Extended Bose–Hubbard model on the stacked triangular lattice at fixed chemical potential: moment bootstrap

Each site of the infinite stacked triangular lattice (triangular layers directly above one another) holds any number of bosons, n = b†b. A site has 6 in-plane bonds and 2 interlayer bonds.
H = −Σ_in-plane (b_i†b_j + h.c.) − ½ Σ_interlayer (b_i†b_j + h.c.) + 3 Σ_in-plane n_i n_j + (3/2) Σ_interlayer n_i n_j + 20 Σ n_i(n_i − 1) − 36 Σ n_i.
Bound e, the lowest energy per site over all particle numbers.

Bounds and proved ranges are rounded outwards (lower ends down, upper ends up). Gaps come from the rounded bounds.

For a first lower bound, dropping (b_i − b_j)†(b_i − b_j) ≥ 0 and n_i n_j ≥ 0 from every bond leaves 20n(n − 1) − 43n on each site. For n = 0, 1, 2, … this convex function starts 0, −43, −46, −9, 68, so e ≥ −46.

Trial states give the upper bounds −25.503 from a mean-field product with ⟨n⟩ = 1.00 and |⟨b⟩| = 0.20; −25.648 from a product of clusters of 4 sites. A pair gas starts from n = 1 everywhere, with energy −25.5. Exciting a bond to the normalized first-order correction to its two sites costs Δ = 37 and 77/2, with matrix element τ = 2 and 1 on in-plane and interlayer bonds. Let ψ be the square root of a distribution that excites disjoint bonds with weight y² each, y = 0.052 and 0.025. As ψ ≥ 0 and no off-diagonal element of H is positive, other hops can be dropped, and a bond that is excited with probability w adds at most w(Δ − 2τ/y). The monomer–dimer recursion gives w ≥ 0.002620 and 0.0006043. With 3 and 1 bonds per site that adds at most −0.338, so e ≤ −25.838.

The bootstrap works with the moments of a large periodic lattice's ground state, which stays a ground state when averaged over the space group, complex conjugation and the global phase. Let 1 be a neighbour of site 0 across an in-plane bond and 2 be a neighbour across an interlayer bond, and average over the choices. Then
e = −36⟨n⟩ + 20⟨b†²b²⟩ − 6⟨b₀†b₁⟩ − ⟨b₀†b₂⟩ + 9⟨n₀n₁⟩ + (3/2)⟨n₀n₂⟩.
Minimizing this under constraints that the ground state obeys gives a lower bound. For any operators O, the matrix ⟨O†O′⟩ is positive (positivity), and ⟨[H, O]⟩ = 0 (stationarity). As no O can lower the energy, the matrix G(O, O′) = ½⟨O†[H, O′] + O′†[H, O]⟩ is positive too (stability). For example,
G(b, b) = 36⟨n⟩ − 40⟨b†²b²⟩ + 6⟨b₀†b₁⟩ + ⟨b₀†b₂⟩ − 18⟨n₀n₁⟩ − 3⟨n₀n₂⟩
G(b†, b†) = −36 + 65⟨n⟩ + 40⟨b†²b²⟩ − 6⟨b₀†b₁⟩ − ⟨b₀†b₂⟩ + 18⟨n₀n₁⟩ + 3⟨n₀n₂⟩
G(n, n) = 6⟨b₀†b₁⟩ + ⟨b₀†b₂⟩
G(b², b²) = 32⟨b†²b²⟩ − 80⟨b†³b³⟩ + 12⟨b₀†²b₀b₁⟩ + 2⟨b₀†²b₀b₂⟩ − 36⟨b₀†²b₁†b₀²b₁⟩ − 6⟨b₀†²b₂†b₀²b₂⟩
G(b†b², b†b²) = −4⟨b†²b²⟩ − 84⟨b†³b³⟩ − 40⟨b†⁴b⁴⟩ + 12⟨b₀†²b₀b₁⟩ + 2⟨b₀†²b₀b₂⟩ − 18⟨b₀†²b₁†b₀²b₁⟩ − 3⟨b₀†²b₂†b₀²b₂⟩ + 6⟨b₀†³b₀²b₁⟩ + ⟨b₀†³b₀²b₂⟩ − 18⟨b₀†³b₁†b₀³b₁⟩ − 3⟨b₀†³b₂†b₀³b₂⟩
G(b†², b†²) = −64 + 436⟨n⟩ + 448⟨b†²b²⟩ + 80⟨b†³b³⟩ − 24⟨b₀†b₁⟩ − 4⟨b₀†b₂⟩ + 144⟨n₀n₁⟩ + 24⟨n₀n₂⟩ − 12⟨b₀†²b₀b₁⟩ − 2⟨b₀†²b₀b₂⟩ + 36⟨b₀†²b₁†b₀²b₁⟩ + 6⟨b₀†²b₂†b₀²b₂⟩
G(b, b†b²) = −4⟨b†²b²⟩ − 40⟨b†³b³⟩ + 6⟨b₀†²b₀b₁⟩ + ⟨b₀†²b₀b₂⟩ − 18⟨b₀†²b₁†b₀²b₁⟩ − 3⟨b₀†²b₂†b₀²b₂⟩

The first rung is positivity for the operators 1, b₀², b₀³, and b, b† and n on site 0 and its 8 neighbours. Later rungs add stationarity and stability, which grow with the moments in use, and these groups of operators with their adjoints (not counting any that the first rung has):
hops (16 operators): b_i†b_j, n_j on bonds at site 0
cubics (82 operators): b_i, n_i b_i, n_i b_j, b_i†b_j² on the hops' bonds
pairs (33 operators): b_i², b_i b_j there
quartics (49 operators): b_i†²b_i², b_i†²b_i b_j, n_i n_j there
integers: ⟨O†(n₀ − m)(n₀ − m − 1)O′⟩ is positive, for m = 0…3 and O of degree 2 or less
Each dual certificate is checked in interval arithmetic. Its residual is controlled by a priori bounds ⟨b†ᵏbᵏ⟩ ≤ 2.1, 2.3, 1.5, 0.51, … for k = 1, 2, …, which follow from G(bᵏ, bᵏ) ≥ 0.

Each row keeps the earlier constraints. Where there was a choice, the first column shows the gap that each candidate would leave, and the best was taken. Gaps to −25.838 are relative to the size of the best trial state's retained hopping energy, which is 0.653.
gap if added | added | moments | largest matrix | e ≥ | gap | seconds (other candidates excluded)
– | first rung | 15 | 10 | −32.533 | 1025% | 0.03
– | stationarity and stability | 50 | 10 | −32.533 | 1025% | 0.02
hops 193%, cubics 198%, pairs 1025%, quartics 1020%, integers 741% | hops | 228 | 26 | −27.101 | 193% | 0.1
cubics 98%, pairs 153%, quartics 94%, integers 189% | quartics | 513 | 75 | −26.453 | 94% | 0.7
cubics 74%, pairs 86%, integers 74% | cubics | 1605 | 75 | −26.320 | 74% | 9
pairs 71%, integers 66% | integers | 1605 | 75 | −26.270 | 66% | 11
– | pairs | 1606 | 75 | −26.266 | 66% | 12
The last rung has 57 stationarity equations. Its gap is 152% without stability, 83% without hops, 78% without quartics, 73% without cubics, 71% without integers and still 66% without pairs or without stationarity.

Some optimal moments of the first and last rungs follow. They are uncertified, and quantities at an optimum use their unrounded values. Extremizing a moment on the last rung, with the energy held below the best trial state's, proves a range for it. A dash marks a first-rung moment that isn't in e, or a range that wasn't calculated.
moment | first rung | last rung | proved range
⟨n⟩ | 1.03 | 0.99 | 0.92 to 1.04
⟨b†²b²⟩ | 0.03 | 0.07 | 0.01 to 0.16
⟨b₀†b₁⟩ | 1.03 | 0.32 | 0.08 to 0.44
⟨b₀†b₂⟩ | 1.033 | 0.288 | –
⟨n₀n₁⟩ | 1.067 | 0.968 | –
⟨b†³b³⟩ | – | 0.001 | –
At the last optimum, G(b, b†b²)² ≤ G(b, b) G(b†b², b†b²) reads 0.427² ≤ 14.6 × 0.710. The bounds leave open whether the density is exactly 1. In all, −26.266 ≤ e ≤ −25.838. Fitted to the last rung's moments, the operator A ≈ b₀ + 3.26n₀b₀ − 0.017 Σ_in-plane b_j + 0.24 Σ_interlayer b_j + 0.095n₀ Σ_in-plane b_j + 0.042n₀ Σ_interlayer b_j − 1.29 Σ_in-plane n_j b_j − 0.32 Σ_interlayer n_j b_j has ⟨A†A⟩ = 0.0057 before rounding, against 0.99 for its first term alone, so its square is a nearly tight constraint.

With stationarity, stability, hops, quartics and cubics added, at other chemical potentials:
coefficient of Σ n | e ≥ | trial state's e | ⟨n⟩
−16 | −8.90 | −8.14 | 0.51 to 0.82
−26 | −16.82 | −16.01 | 0.73 to 1.01
−46 | −36.44 | −35.83 | 0.96 to 1.21
−56 | −48.10 | −47.14 | 1.08 to 1.42